Degenerate orbitals and ferromagnetism on a graph of five sites and eight bonds

N electrons have the one-particle Hamiltonian T for each spin, and a repulsion U > 0 on every site. Find the lowest eigenvalue E₀ and all ground states for
  (a) T = (2c₁†c₂ + 3c₁†c₃ + 2c₁†c₄ + 2c₁†c₅ + 2c₂†c₃ + c₃†c₄ + c₃†c₅ + c₄†c₅ + h.c.) + 4c₁†c₁ + 3c₂†c₂ + c₃†c₃; N = 3
  (b) T = (c₁†c₂ + 2c₁†c₃ + c₁†c₄ + c₁†c₅ + c₂†c₃ + c₃†c₄ + c₃†c₅ + c₄†c₅ + h.c.) + c₁†c₁ + c₃†c₃; N = 3
  (c) T = (c₁†c₂ + 3c₁†c₃ + 2c₁†c₄ + c₁†c₅ + 2c₂†c₃ + 2c₃†c₄ + c₃†c₅ + 2c₄†c₅ + h.c.) + c₁†c₁ + 4c₃†c₃ + 3c₄†c₄; N = 3
  (d) T = (2c₁†c₂ + 3c₁†c₃ + 2c₁†c₄ + 2c₁†c₅ + 4c₂†c₃ + 2c₃†c₄ + 2c₃†c₅ + 4c₄†c₅ + h.c.) − 2c₁†c₁ + c₃†c₃; N = 3

(a) With b = c₁ + 2c₂ + c₃, 2c₁ + c₃ + c₄ + c₅, Σ b†b has T's hoppings and the diagonal (5, 4, 2, 1, 1). So T = Σ b†b − Σ c†c, and as the squares and the repulsion are nonnegative, E₀ ≥ −N = −3. Equality requires that no site is doubly occupied, and that all electrons are in orbitals that every b annihilates. These are spanned by
  φ₁ = (−2, −1, 4, 0, 0)
  φ₂ = (−2, 1, 0, 4, 0)
  φ₃ = (−2, 1, 0, 0, 4)
Filling each with spin up reaches the bound. Sites 3, 4 and 5 belong to one orbital each, so in a ground state each orbital has just one electron. Where two orbitals overlap, avoiding double occupancy then makes their spins symmetric (Mielke and Tasaki). Some of the overlaps link φ₁ and φ₂ at site 1; φ₁ and φ₃ at site 1, so the ground states are one multiplet of spin 3/2, at E₀ = −3.

(b) With b = c₁ + c₂ + c₃, c₁ + c₃ + c₄ + c₅, Σ b†b has T's hoppings and the diagonal (2, 1, 2, 1, 1). So T = Σ b†b − Σ c†c, and E₀ ≥ −N = −3. The null orbitals are
  φ₁ = (−1, 0, 1, 0, 0)
  φ₂ = (−1, 1, 0, 1, 0)
  φ₃ = (−1, 1, 0, 0, 1)
Sites 3, 4 and 5 belong to one orbital each. Some of the overlaps link φ₁ and φ₂ at site 1; φ₁ and φ₃ at site 1, so the ground states are one multiplet of spin 3/2, at E₀ = −3.

(c) With b = c₁ + c₂ + 2c₃, c₁ + c₃ + 2c₄ + c₅, Σ b†b has T's hoppings and the diagonal (2, 1, 5, 4, 1). So T = Σ b†b − Σ c†c, and E₀ ≥ −N = −3. The null orbitals are
  φ₁ = (−1, −1, 1, 0, 0)
  φ₂ = (−2, 2, 0, 1, 0)
  φ₃ = (−1, 1, 0, 0, 1)
Sites 3, 4 and 5 belong to one orbital each. Some of the overlaps link φ₁ and φ₂ at site 1; φ₁ and φ₃ at site 1, so the ground states are one multiplet of spin 3/2, at E₀ = −3.

(d) With b = c₁ + 2c₂ + 2c₃, c₁ + c₃ + 2c₄ + 2c₅, Σ b†b has T's hoppings and the diagonal (2, 4, 5, 4, 4). So T = Σ b†b − 4Σ c†c, and E₀ ≥ −4N = −12. The null orbitals are
  φ₁ = (−2, −1, 2, 0, 0)
  φ₂ = (−2, 1, 0, 1, 0)
  φ₃ = (−2, 1, 0, 0, 1)
Sites 3, 4 and 5 belong to one orbital each. Some of the overlaps link φ₁ and φ₂ at site 1; φ₁ and φ₃ at site 1, so the ground states are one multiplet of spin 3/2, at E₀ = −12.